A two-dimensional exciton with Rashba coupling in both bands

In effective atomic units, H = ½p² + ½(σ_xp_y − σ_yp_x) + 0.4(τ_xp_y − τ_yp_x) − 1/r describes the relative motion at zero total momentum, with Pauli matrices σ and τ for the two carriers and no exchange. Enclose E, the lowest level with J_z = L_z + (σ_z + τ_z)/2 = 1, in the 2D continuum.

Bounds are rounded outwards (lower ones down, upper ones up), and each ε up to which W ≥ 0 is proved is rounded down. Gaps and percentages come from the printed numbers.

Without the attraction, H₀ has the lowest band ½p² − √((0.9p_y)² + (0.9p_x)²). Its minimum is at |p| = 0.9, where the energy is E₀ = −0.9²/2 = −0.405.

Absorbing the coupling into a matrix gauge field costs at most (0.81 + 0.81)/2, so the diamagnetic inequality gives E ≥ −2 − 0.81 = −2.81. Giving 0.34p² to the attraction puts its lowest level in this sector, n = 1/2, at −2/0.68. Then the band of H₀ − 0.34p² starts at −0.9²/0.64 = −81/64. Together, E ≥ −4.207. From above, the trial function e^(−λr) with n, m, spin = 1/2, 0, ↑↑ has ⟨H⟩ = 0.5λ² − 2λ, and λ = 2 gives E ≤ −2.

To prove E ≥ ε, show that H − ε has no negative eigenvalue. For a share t of the kinetic energy, write H − ε = [t(p² + λ²)/2 − 1/r] + W. The bracket is diagonal in the Sturmians, which are Coulomb functions with the common exponent λ and ⟨1/r⟩ = 1. Its entries are tλn − 1, with n = radial nodes + |m| + ½, so only the first few are negative. If W ≥ 0, then W ≥ WP(PWP)⁻¹PW for any projector P (Aronszajn), and with P on a few Sturmians that leaves a finite matrix. For one function φ, with w = ⟨s, Wφ⟩ on each Sturmian s, the determinant changes sign, so that one negative eigenvalue is lifted, if ⟨φ, Wφ⟩ + Σw²/(tλn − 1) < 0. Sturmians left out of a table have w = 0.

Take t = 0.62, λ = 2.2 and ε = −2.59. Then the band of H₀ − 0.31p² starts at −0.9²/0.76 = −81/76. That is at least ε + tλ²/2 = −1.0896, so W ≥ 0. For the single Sturmian φ with n, m, spin = 1/2, 0, ↑↑,
  Wφ = [0.418/r + 0.17 + ½(σ_xp_y − σ_yp_x) + 0.4(τ_xp_y − τ_yp_x)]φ.
The table has each operator's element between s and φ at λ = 1. By scaling, w is their sum with the weights 0.17/2.2 ≈ 0.077273, 0.5 and 0.4, plus 0.418 for s = φ.
s (n, m, spin) | overlap | σ_xp_y − σ_yp_x | τ_xp_y − τ_yp_x | w | tλn − 1 | w²/(tλn − 1)
1/2, 0, ↑↑ | 1/2 | 0 | 0 | 0.4566 | −0.318 | −0.6556
3/2, 0, ↑↑ | −1/2 | 0 | 0 | −0.03864 | 1.046 | 0.0014
3/2, 1, ↑↓ | 0 | 0 | √2/2 | 0.2828 | 1.046 | 0.07646
3/2, 1, ↓↑ | 0 | √2/2 | 0 | 0.3536 | 1.046 | 0.1195
The last column and ⟨φ, Wφ⟩ = 0.4566 add up to −0.0016 < 0. That lifts the bracket's only negative entry, so E ≥ −2.59.

A mixture φ = Σ c·s does better, at t = 0.51, λ = 2.5 and ε = −2.45. Then the band of H₀ − 0.255p² starts at −0.9²/0.98 = −81/98. That covers ε + tλ²/2 = −0.85625. With ⟨X⟩ for ⟨s, Xφ⟩ at λ = 2.5,
  w = ⟨s, Wφ⟩ = 1.225·n·c − 0.675⟨1⟩ + 0.5⟨σ_xp_y − σ_yp_x⟩ + 0.4⟨τ_xp_y − τ_yp_x⟩.
s (n, m, spin) | c | ⟨1⟩ | ⟨σ_xp_y − σ_yp_x⟩ | ⟨τ_xp_y − τ_yp_x⟩ | w | tλn − 1 | w²/(tλn − 1)
1/2, 0, ↑↑ | 20 | 4.200 | −2.121 | −2.121 | 7.506 | −0.3625 | −155.4
3/2, 0, ↑↑ | −1 | −4.600 | 0 | 0 | 1.268 | 0.9125 | 1.762
3/2, 1, ↑↓ | −3 | −1.800 | 1.732 | 14.14 | 2.225 | 0.9125 | 5.425
3/2, 1, ↓↑ | −3 | −1.8000 | 14.142 | 1.7321 | 3.466 | 0.9125 | 13.17
5/2, 0, ↑↑ | 0 | 0.4000 | 2.121 | 2.121 | 1.639 | 2.1875 | 1.2
5/2, 1, ↑↓ | 0 | 1.039 | 0 | −1.225 | −1.191 | 2.1875 | 0.65
5/2, 1, ↓↑ | 0 | 1.039 | −1.225 | 0 | −1.314 | 2.1875 | 0.79
5/2, 2, ↓↓ | 1 | 1.000 | −5.196 | −5.196 | −2.289 | 2.1875 | 2.395
7/2, 1, ↑↓ | 0 | 0 | −0.7071 | 0 | −0.3536 | 3.4625 | 0.036
7/2, 1, ↓↑ | 0 | 0 | 0 | −0.7071 | −0.2828 | 3.4625 | 0.023
7/2, 2, ↓↓ | 0 | −0.4472 | 0 | 0 | 0.3019 | 3.4625 | 0.026
Here Σ cw = 129.5 and the last column sums to −129.9. Their total is negative, so E ≥ −2.45.

Now P takes all Sturmians with n ≤ N. The upper bound is Rayleigh–Ritz's in the same shells, with its own λ, and both are checked in interval arithmetic.
N | functions | λ | t | lower | upper | gap/binding | seconds, given λ
1/2 | 1 | 2.3 | 0.59 | −2.60 | −2.00 | 0.30 | 0.007
3/2 | 4 | 2.2 | 0.595 | −2.4415 | −2.377 | 0.032 | 0.009
5/2 | 8 | 2.2 | 0.59 | −2.43286 | −2.4307 | 0.0011 | 0.007
9/2 | 16 | 2.2 | 0.59 | −2.4323633 | −2.4323569 | 3.2e-6 | 0.008
13/2 | 24 | 2.2 | 0.59 | −2.432361856 | −2.432361838 | 8.9e-9 | 0.008
λ and t are only roughly tuned in each row, so a row can do worse than an earlier bound. The binding energy obeys 2.027361838 ≤ E₀ − E ≤ 2.027361856, and relative gaps use its lower end. The earlier lower bounds fall short of the best upper one by 19% (diamagnetic inequality), 88% (shared kinetic energy), 7.8% (one-function projection) and 0.87% (mixture).

Perturbation theory from −2 adds −0.41 (|m| = 1) at second order. Its total, −2.4100, is above the best upper bound by 1.1% of the binding energy.

At N = 5/2 and λ = 2.2, a small t leaves more Sturmians with tλn < 1, and a large t makes W ≥ 0 fail sooner:
t | 1/(tλ) | W ≥ 0 is proved up to ε = | lower
0.06 | 7.58 | −0.577 | none found
0.1 | 4.55 | −0.692 | none found
0.3 | 1.52 | −1.305 | −2.4375
0.59 | 0.770 | −2.416 | −2.43286
0.79 | 0.575 | −3.841 | −3.85

The best Ritz function's moments (uncertified), with the first trial's in brackets, are ⟨1/r⟩ ≈ 3.97 (4.00), ⟨r⟩ ≈ 0.506 (0.500), ⟨σ_xp_y − σ_yp_x⟩ ≈ −1.06 (0), ⟨τ_xp_y − τ_yp_x⟩ ≈ −0.927 (0), ⟨σ_z⟩ ≈ 0.819 (1.00) and ⟨σ·τ⟩ ≈ 0.996 (1.00). The weights of abs(m) = 0, 1 and 2 are 0.8545, 0.1323 and 0.0132.

Other levels, bounded the same way:
sector | level | lower | upper | level − E ≥ | ≤
J_z = 0, even mirror parity | 1 | −2.7277 | −2.7276 | −0.2954 | −0.2952
J_z = 0, odd mirror parity | 1 | −2.0100 | −2.0099 | 0.4223 | 0.4225
J_z = 2 | 1 | −0.8487 | −0.8486 | 1.5836 | 1.5838

The sector's lowest level of H + g(σ_xp_y − σ_yp_x) is concave in g, and its slope is the mean ⟨σ_xp_y − σ_yp_x⟩. So the chords between lower bounds at ±g and E ≤ −2.432361838 enclose that mean.
g | lower at g | lower at −g | mean ≥ | ≤
0.1 | −2.546506072 | −2.335864243 | −1.15 | −0.96
0.01 | −2.443006544 | −2.421893526 | −1.065 | −1.046
0.002 | −2.434476733 | −2.430254034 | −1.0575 | −1.0539